Bound states of a waveguide junction with four leads

· · · · ← A → · ·
· · · · · B · · ·
· · C D · E · F ·
· G H I J K · L M
← N O · P Q R S ·
· · · · T U V · ·
· · · · · · ↓ · ·

The lettered columns are 3, 3, 3, 3, 3, 3, 2 and 2 wide, and the rows, from the top, 2, 2, 3, 2, 3 and 3 high. Each arrow continues its row or column to infinity. With hard walls, bound the eigenvalues λₙ of −∇² below the continuum.

Bounds are rounded outwards (lower ones down, upper ones up). Gaps and binding energies come from the printed numbers.

The leads are 2 and 3 wide, so the continuum's edge is π²/9 = 1.096623. Hersch's method gives each shared border its own number p, and adds p∫ψ² over that border to the energy on one side and −p∫ψ² on the other, which changes nothing in total. Each piece then separates into intervals with these Robin coefficients at their ends (∞ at walls), and λ₁ is at least the lowest piece's level. The table gives each interval's two coefficients and its ground state, with rounded constants and coordinates measured within the piece, and adds up the exact levels, each rounded down.

piece | x ends: ground state | y ends: ground state | level ≥
A | (1.48, 1.48): sin(0.739x + 0.46) | (−0.66, ∞): sinh(0.506(2−y)) | 0.545 − 0.256 = 0.289
B | (∞, ∞): sin(πx/3) | (−0.89, 0.66): cosh(0.898(2−y) + 0.94) | 1.096 − 0.806 = 0.290
C | (∞, −0.4): sinh(0.263x) | (0.13, ∞): sin(0.595(3−y)) | −0.070 + 0.354 = 0.284
D | (0.4, ∞): sin(0.697(3−x)) | (−0.51, ∞): sinh(0.443(3−y)) | 0.486 − 0.197 = 0.289
E | (∞, ∞): sin(πx/3) | (−0.9, 0.89): cosh(0.900(3−y) + 2.6) | 1.096 − 0.811 = 0.285
F | (∞, ∞): sin(πx/2) | (−1.47, ∞): sinh(1.47(3−y)) | 2.467 − 2.160 = 0.307
G | (∞, −0.61): sinh(0.572x) | (0, ∞): cos(πy/4) | −0.327 + 0.616 = 0.289
H | (0.61, 0.19): cos(0.447x − 0.94) | (0.45, −0.13): sin(0.289y + 0.57) | 0.199 + 0.083 = 0.282
I | (−0.19, −0.85): cosh(0.865x − 0.22) | (∞, 0.51): sin(1.02y) | −0.749 + 1.035 = 0.286
J | (0.85, −0.31): sinh(0.234x + 0.28) | (−0.25, ∞): sin(0.583(2−y)) | −0.055 + 0.339 = 0.284
K | (0.31, ∞): sin(0.668(3−x)) | (−0.47, 0.9): sinh(0.404(2−y) + 0.48) | 0.446 − 0.164 = 0.282
L | (∞, 1.48): sin(1.23x) | (−1.1, 1.47): sinh(1.10(2−y) + 0.96) | 1.500 − 1.202 = 0.298
M | (−1.48, ∞): sinh(1.47(2−x)) | (∞, ∞): sin(πy/2) | −2.167 + 2.467 = 0.300
N | (0.9, −0.23): sin(0.0988x + 0.11) | (∞, 0): sin(πy/6) | 0.009 + 0.274 = 0.283
O | (0.23, ∞): sin(0.639(3−x)) | (∞, −0.45): sinh(0.354y) | 0.408 − 0.126 = 0.282
P | (∞, −0.15): sin(0.405x) | (0.16, 0.25): cos(0.350y − 0.43) | 0.164 + 0.122 = 0.286
Q | (0.15, 0.33): cos(0.371x − 0.38) | (0.1, 0.47): cos(0.382y − 0.26) | 0.137 + 0.145 = 0.282
R | (−0.33, 0.74): sinh(0.278(3−x) + 0.39) | (0.14, ∞): sin(0.600(3−y)) | −0.078 + 0.360 = 0.282
S | (−0.74, ∞): sinh(0.630(2−x)) | (∞, 1.1): sin(0.831y) | −0.397 + 0.691 = 0.294
T | (∞, −0.19): sin(0.363x) | (∞, −0.16): sin(0.395y) | 0.131 + 0.156 = 0.287
U | (0.19, 0.08): cos(0.286x − 0.59) | (∞, −0.1): sin(0.451y) | 0.081 + 0.203 = 0.284
V | (−0.08, ∞): sin(0.467(3−x)) | (0.9, −0.14): sin(0.266y + 0.29) | 0.218 + 0.070 = 0.288

The leads at N and V, with p = −0.9, have π²/9 − 0.9² ≥ 0.286 and the leads at A, with p = −1.48, have π²/4 − 1.48² ≥ 0.277. So λ₁ ≥ 0.277.

Cutting off a lead 1.5 widths down with a Robin wall of coefficient κ leaves a tail that costs at least its threshold minus κ². So λₙ is at least the smaller of that and the cut region's n-th level, which finite elements bound by Lehmann–Goerisch. The same functions, with tails that decay at the rate κ, give upper bounds. Binding is the edge minus the upper bound.

n | widest lead's κ | lower | upper | binding/edge | gap/binding
1 | 0.8903 | 0.303678 | 0.303681 | 72.3% | 0.00038%
2 | 0.7688 | 0.505418 | 0.505430 | 53.9% | 0.0020%
3 | 0.6949 | 0.613593 | 0.613604 | 44.0% | 0.0023%
4 | 0.6222 | 0.709290 | 0.709299 | 35.3% | 0.0023%
5 | 0.5366 | 0.808567 | 0.808573 | 26.3% | 0.0021%
6 | 0.1396 | 1.07710 | 1.07713 | 1.78% | 0.15%

Neumann cuts at the arrows' tails (Robin ones in narrower leads) leave level 7 at or above 1.099, so exactly six levels lie below the edge. The maps give the trial probabilities in percent (uncertified), with the sign of ψ, or ± where both signs matter.

n = 1, with under 1% in the leads:
 ·  ·  ·  · <1  ·  ·  ·
 ·  ·  ·  · <1  ·  ·  ·
 · <1 <1  · <1  · <1  ·
<1 <1 <1  2  4  · <1 <1
<1 <1  · 16 37  8 <1  ·
 ·  ·  ·  7 19  7  ·  ·

n = 2, with under 1% in the leads:
  ·   ·   ·   ·  <1   ·   ·   ·
  ·   ·   ·   ·  <1   ·   ·   ·
  · +15 +10   ·  <1   ·  <1   ·
 +8 +29  +6  <1  <1   ·  <1  <1
+15 +17   ·  <1  <1  <1  <1   ·
  ·   ·   ·  <1  <1  <1   ·   ·

n = 3, with 1% in the leads:
  ·   ·   ·   ·  <1   ·   ·   ·
  ·   ·   ·   ·  <1   ·   ·   ·
  ·  <1  <1   ·  −1   ·  <1   ·
 <1  <1  <1  −6  −6   ·  <1  <1
 <1  <1   · −20 ±11 +18  +1   ·
  ·   ·   ·  −2 +10 +24   ·   ·

n = 4, with 2% in the leads:
  ·   ·   ·   ·  <1   ·   ·   ·
  ·   ·   ·   ·  <1   ·   ·   ·
  · −16 −21   ·  <1   ·  <1   ·
 +8  ±7 −10  <1  <1   ·  <1  <1
+25 +11   ·  <1  <1  <1  <1   ·
  ·   ·   ·  <1  <1  <1   ·   ·

n = 5, with under 1% in the leads:
  ·   ·   ·   ·  <1   ·   ·   ·
  ·   ·   ·   ·  <1   ·   ·   ·
  ·  <1  <1   ·  −3   ·  <1   ·
 <1  <1  <1  −5 −16   ·  <1  <1
 <1  <1   ·  ±8 ±15  −8  −1   ·
  ·   ·   · +24 +19  −1   ·   ·

n = 6, with 42% in the leads:
  ·   ·   ·   ·  <1   ·   ·   ·
  ·   ·   ·   ·  <1   ·   ·   ·
  ·  <1  <1   ·  <1   ·  <1   ·
 <1  <1  <1  +5  ±1   ·  <1  <1
 <1  <1   ·  +6 −11  −5  −1   ·
  ·   ·   ·  <1  ±3 +26   ·   ·